Bottom of the lowest band, from local energies, in a tetragonal lattice with space group P4̄n2

A particle in the infinite continuum has H = −∇² + V, where

V = −0.5 C₁ + 0.3 C₂ − 0.6 C₃
C₁ = cos x cos z + cos y cos z
C₂ = cos x sin z − cos y sin z
C₃ = sin x sin y sin z

The coordinates are the phases bᵢ·r of the cell's reciprocal basis, so ∇² = ∂x² + ∂y² + 0.25∂z², with energies in units of ħ²b₁²/2m. Reciprocal vectors G = (h, j, l) have integer entries, and |G|² = h² + j² + 0.25l². Bound the least energy E₀, which is measured from V's mean.

Bounds and percentage ranges are rounded outwards (lower limits down, upper ones up). Percentages come from the printed numbers.

Term by term V ≥ −(0.5×2 + 0.3×2 + 0.6×1) = −2.2, and subdividing the cell proves V ≥ v = −1.01. To improve on E₀ ≥ −1.01, write H = (∇ + ∇S)†·(∇ + ∇S) + ε, with S real and periodic. Here ε = V + ∇²S − |∇S|² is the local energy of exp(−S). The first term is nonnegative and annihilates exp(−S), so min ε ≤ E₀ ≤ max ε (Barta).

Build S from C₁, C₂ and C₃. Each symmetrized wave C below has −∇²C = tC, so its coefficient in ∇Cᵢ·∇Cⱼ is that in CᵢCⱼ times (tᵢ + tⱼ − t)/2.

wave | t | size at most
C₁ | 1.25 | 2
C₂ | 1.25 | 2
C₃ | 2.25 | 1
C₄ = cos 2z | 1 | 1
C₅ = cos x cos y | 2 | 1
C₆ = cos x cos y cos 2z | 3 | 1
C₇ = cos 2x + cos 2y | 4 | 2
C₈ = sin 2x sin y − sin x sin 2y | 5 | 2
C₉ = cos 2x cos 2z + cos 2y cos 2z | 5 | 2
C₁₀ = cos 2x sin 2z − cos 2y sin 2z | 5 | 2
C₁₁ = sin 2x sin y cos 2z − sin x sin 2y cos 2z | 6 | 2
C₁₂ = sin 2x sin y sin 2z + sin x sin 2y sin 2z | 6 | 2
C₁₃ = cos 2x cos 2y | 8 | 1
C₁₄ = cos 2x cos 2y cos 2z | 9 | 1

C₁² = 1/2 + (1/2) C₄ + C₅ + C₆ + (1/4) C₇ + (1/4) C₉, so |∇C₁|² = 5/8 + (3/8) C₄ + (1/4) C₅ − (1/4) C₆ − (3/16) C₇ − (5/16) C₉
C₁C₂ = (1/4) C₁₀, so ∇C₁·∇C₂ = −(5/16) C₁₀
C₁C₃ = (1/4) C₁₂, so ∇C₁·∇C₃ = −(5/16) C₁₂
C₂² = 1/2 − (1/2) C₄ − C₅ + C₆ + (1/4) C₇ − (1/4) C₉, so |∇C₂|² = 5/8 − (3/8) C₄ − (1/4) C₅ − (1/4) C₆ − (3/16) C₇ + (5/16) C₉
C₂C₃ = (1/4) C₈ − (1/4) C₁₁, so ∇C₂·∇C₃ = −(3/16) C₈ + (5/16) C₁₁
C₃² = 1/8 − (1/8) C₄ − (1/8) C₇ + (1/8) C₉ + (1/8) C₁₃ − (1/8) C₁₄, so |∇C₃|² = 9/32 − (7/32) C₄ − (1/32) C₇ − (1/32) C₉ − (7/32) C₁₃ + (9/32) C₁₄

For S = s₁C₁ + s₂C₂ + s₃C₃, ε has mean −0.625 s₁² − 0.625 s₂² − 0.28125 s₃², and its terms include C₁ times −0.5 − 1.25 s₁, C₂ times 0.3 − 1.25 s₂ and C₃ times −0.6 − 2.25 s₃.

The coefficients −0.4, 0.24 and −4/15 would make ∇²S cancel V. Tuned for a term-by-term estimate, S = −0.38 C₁ + 0.24 C₂ − 0.26 C₃ gives
ε = −0.1452625 − 0.025 C₁ − 0.015 C₃ − 0.0177625 C₄ − 0.0217 C₅ + 0.0505 C₆ + 0.0399875 C₇ − 0.0234 C₈ + 0.0292375 C₉ − 0.057 C₁₀ + 0.039 C₁₁ + 0.06175 C₁₂ + 0.0147875 C₁₃ − 0.0190125 C₁₄.
The waves add up to at most 0.6896 in size, so E₀ ≥ −0.835.

Tuned for the true minimum, S = −0.32 C₁ + 0.16 C₂ − 0.2 C₃ gives
ε = −0.09125 − 0.1 C₁ + 0.1 C₂ − 0.15 C₃ − 0.02005 C₄ − 0.0192 C₅ + 0.032 C₆ + 0.02525 C₇ − 0.012 C₈ + 0.02525 C₉ − 0.032 C₁₀ + 0.02 C₁₁ + 0.04 C₁₂ + 0.00875 C₁₃ − 0.01125 C₁₄.
Subdivision proves −0.261 ≤ ε ≤ 0.22 everywhere.

Since min ε is concave in S, it can be maximized numerically, and then proved by subdivision. The listed waves join S in order of their terms' sizes in the last ε above. The shortfall is measured from the upper end of −0.14724 ≤ E₀ ≤ −0.14723, which Ritz's method and a Schur complement give in 541 fully symmetric functions (the ground state is positive, so it has that symmetry).

waves in S | rounded coefficients of C₁, C₂, C₃ | E₀ ≥ | relative shortfall | time
C₁, C₂ and C₃ | −0.32, 0.15, −0.20 | −0.261 | 77% | 0.2 s
+ C₁₀, C₁₂ | −0.32, 0.14, −0.20 | −0.261 | 77% (no gain) | 0.4 s
+ C₇, C₉, C₁₁ | −0.37, 0.20, −0.24 | −0.185 | 26% | 2.6 s
+ C₄, C₅, C₆, C₈, C₁₃, C₁₄ | −0.38, 0.21, −0.25 | −0.167 | 13% | 0.7 s
+ 14 more from the previous row's ε | −0.38, 0.22, −0.25 | −0.1555 | 5.6% | 1.3 s

Add one wave to C₁, C₂ and C₃ and optimize again, for six of the eleven others. C₇ with a rounded coefficient of 0.0080 gives E₀ ≥ −0.240 (removing 18% of the shortfall) and C₉ with 0.0077 gives −0.249 (11%). C₆, C₁₀, C₁₁ and C₁₂ each remove little or nothing.

Second-order perturbation theory gives −0.5²×(1/2)/1.25 − 0.3²×(1/2)/1.25 − 0.6²×(1/8)/2.25 ≈ −0.1560, which is provably too low, by 5.9% to 6.0% of |E₀|.